Ternary alloy on the square lattice: how to share the energy among clusters

The infinite square lattice consists of the integer points (x, y), with metric R² = x² + y². Each site holds an atom X, Y or Z. An X or Y has the energy −μ, and a pair of them has V, labelled by its symmetry class and species. Z has no energy.

class | R² | example | pairs per site
1 | 1 | (0,0) to (1,0) | 2
3 | 4 | (0,0) to (2,0) | 2

Bound the ground-state energy per site, E₀, for (V₁_XX, V₁_YY, V₁_XY, V₃_XX, V₃_YY, V₃_XY, μ_X, μ_Y) = (8, 3, 3, 1, 2, 1, 16, 13), (6, 2, 2, 1, 1, −1, 8, 6) and (4, 1, 2, 2, 2, 1, 12, 9).

With θ and P the fractions of sites and of ordered pairs that hold those species, the energy per site is E = 2V₁_XX P₁_XX + 2V₁_YY P₁_YY + 4V₁_XY P₁_XY + 2V₃_XX P₃_XX + 2V₃_YY P₃_YY + 4V₃_XY P₃_XY − μ_X θ_X − μ_Y θ_Y. If a cluster's energy ε averages to E over its symmetry images, then E₀ ≥ min ε. Equal shares divide each coefficient by the number of such terms in the cluster. Optimized shares, from a linear program, move weight between terms that are congruent under the lattice's symmetries. Consistent marginals also allow differences of congruent products that are not in H, which average to zero too. Every bound is checked exactly on all states. The clusters need not be nested, and a site's letter also stands for its value.

sites | cluster | terms in θ_X, θ_Y, P₁_XX, P₁_YY, P₁_XY, P₃_XX, P₃_YY, P₃_XY | states up to symmetry
4 | a (0,0), b (2,0), c (0,1), d (2,1) | 4, 4, 2, 2, 4, 2, 2, 4 | 27
5 | a (0,−1), b (−1,0), c (0,0), d (1,0), e (0,1) | 5, 5, 4, 4, 8, 2, 2, 4 | 63
6 | a (0,0), b (1,0), c (2,0), d (0,1), e (1,1), f (2,1) | 6, 6, 7, 7, 14, 2, 2, 4 | 216
8 | a (0,0), b (1,0), c (2,0), d (0,1), e (2,1), f (0,2), g (1,2), k (2,2) | 8, 8, 8, 8, 16, 6, 6, 12 | 954

The 4-site cluster can be checked by hand. The table below lists its states up to symmetry, with their sums of the terms in θ_X, θ_Y, P₁_XX, P₁_YY, P₁_XY, P₃_XX, P₃_YY, P₃_XY, and their energies.
For (8, 3, 3, 1, 2, 1, 16, 13), equal shares for (θ_X, θ_Y, P₁_XX, P₁_YY, P₁_XY, P₃_XX, P₃_YY, P₃_XY) are (−4, −13/4, 8, 3, 3, 1, 2, 1), which gives ε₁ ≥ −8.
For (6, 2, 2, 1, 1, −1, 8, 6), equal shares are (−2, −3/2, 6, 2, 2, 1, 1, −1), which gives ε₂ ≥ −5.
For (4, 1, 2, 2, 2, 1, 12, 9), equal shares are (−3, −9/4, 4, 1, 2, 2, 2, 1), which gives ε₃ ≥ −6.

abcd | sums of its terms | 4ε₁ | 2ε₂ | 4ε₃
ZZZZ | 0, 0, 0, 0, 0, 0, 0, 0 | 0 | 0 | 0
ZZZX | 1, 0, 0, 0, 0, 0, 0, 0 | −16 | −4 | −12
ZZZY | 0, 1, 0, 0, 0, 0, 0, 0 | −13 | −3 | −9
ZZXX | 2, 0, 0, 0, 0, 1, 0, 0 | −28 | −6 | −16
ZZXY | 1, 1, 0, 0, 0, 0, 0, 1 | −25 | −9 | −17
ZZYY | 0, 2, 0, 0, 0, 0, 1, 0 | −18 | −4 | −10
ZXZX | 2, 0, 1, 0, 0, 0, 0, 0 | 0 | 4 | −8
ZXZY | 1, 1, 0, 0, 1, 0, 0, 0 | −17 | −3 | −13
ZXXZ | 2, 0, 0, 0, 0, 0, 0, 0 | −32 | −8 | −24
ZXXX | 3, 0, 1, 0, 0, 1, 0, 0 | −12 | 2 | −12
ZXXY | 2, 1, 0, 0, 1, 0, 0, 1 | −29 | −9 | −21
ZXYZ | 1, 1, 0, 0, 0, 0, 0, 0 | −29 | −7 | −21
ZXYX | 2, 1, 1, 0, 0, 0, 0, 1 | −9 | −1 | −13
ZXYY | 1, 2, 0, 0, 1, 0, 1, 0 | −22 | −4 | −14
ZYZY | 0, 2, 0, 1, 0, 0, 0, 0 | −14 | −2 | −14
ZYXX | 2, 1, 0, 0, 1, 1, 0, 0 | −29 | −5 | −17
ZYXY | 1, 2, 0, 1, 0, 0, 0, 1 | −26 | −8 | −22
ZYYZ | 0, 2, 0, 0, 0, 0, 0, 0 | −26 | −6 | −18
ZYYX | 1, 2, 0, 0, 1, 0, 0, 1 | −26 | −8 | −18
ZYYY | 0, 3, 0, 1, 0, 0, 1, 0 | −19 | −3 | −15
XXXX | 4, 0, 2, 0, 0, 2, 0, 0 | 8 | 12 | 0
XXXY | 3, 1, 1, 0, 1, 1, 0, 1 | −9 | 1 | −9
XXYY | 2, 2, 0, 0, 2, 1, 1, 0 | −22 | −2 | −10
XYXY | 2, 2, 1, 1, 0, 0, 0, 2 | −6 | −2 | −14
XYYX | 2, 2, 0, 0, 2, 0, 0, 2 | −26 | −10 | −18
XYYY | 1, 3, 0, 1, 1, 0, 1, 1 | −19 | −5 | −15
YYYY | 0, 4, 0, 2, 0, 0, 2, 0 | −12 | 0 | −12

For (8, 3, 3, 1, 2, 1, 16, 13), take species Y where x − y ≡ 0 mod 4; species Z for 2; otherwise species X (4-site cell). Its moments (θ_X, θ_Y, P₁_XX, P₁_YY, P₁_XY, P₃_XX, P₃_YY, P₃_XY) are (1/2, 1/4, 0, 0, 1/4, 1/2, 0, 0), so E₀ ≤ −29/4. The table gives a lowest state of each cluster under equal shares, and its lower bounds. Gaps, in brackets, are relative to the ordering energy (a uniformly random configuration’s energy minus this one’s), −43/9 + 29/4 = 89/36. Consistent marginals gain nothing over optimized shares on these clusters. An entry “same” repeats the bound to its left.

sites | lowest state | equal | optimized
4 | ZXXZ | −8 (30%) | same
5 | XXZXX | −54/5 (144%) | −29/4
6 | ZXYXZX | −313/42 (8.2%) | −29/4
8 | ZXYXXYXZ | −91/12 (13%) | −29/4

So E₀ = −29/4. On 5 sites equal shares pick XXZXX, which, averaged over the cluster's symmetries, gives ⟨cˣ⟩ = 0 but ⟨aˣ⟩ = 1 (aˣ is 1 if a holds X, and otherwise 0), although these are congruent.

For (6, 2, 2, 1, 1, −1, 8, 6), take species Y where x − y ≡ 0 mod 4; species X for 2; otherwise species Z (4-site cell). Its moments are (1/4, 1/4, 0, 0, 0, 0, 0, 1/4), so E₀ ≤ −9/2. Gaps, in brackets, are relative to the ordering energy, −2 + 9/2 = 5/2. Consistent marginals gain nothing over optimized shares on these clusters.

sites | lowest state | equal | optimized
4 | XYYX | −5 (20%) | same
5 | XXZYY | −38/5 (124%) | −9/2
6 | XZYYZX | −116/21 (41%) | −9/2
8 | XZYZZYZX | −29/6 (13%) | −9/2

So E₀ = −9/2. On 5 sites equal shares pick XXZYY, which gives ⟨cʸ⟩ = 0 but ⟨aʸ⟩ = 1/2.

For (4, 1, 2, 2, 2, 1, 12, 9), take species Y where x − y ≡ 0 mod 3; species X for 1; otherwise species Z (3-site cell). Its moments are (1/3, 1/3, 0, 0, 1/6, 0, 0, 1/6), so E₀ ≤ −5. Gaps, in brackets, are relative to the ordering energy, −11/3 + 5 = 4/3. Consistent marginals gain nothing over optimized shares on these clusters.

sites | lowest state | equal | optimized
4 | ZXXZ | −6 (75%) | same
5 | XXZYY | −32/5 (105%) | −5
6 | ZYXXYZ | −39/7 (43%) | −5
8 | ZXYXYYYZ | −16/3 (25%) | −5

So E₀ = −5.

The linear programs for the two largest clusters took 0.09 s on 6 sites and 0.3 s on 8 sites.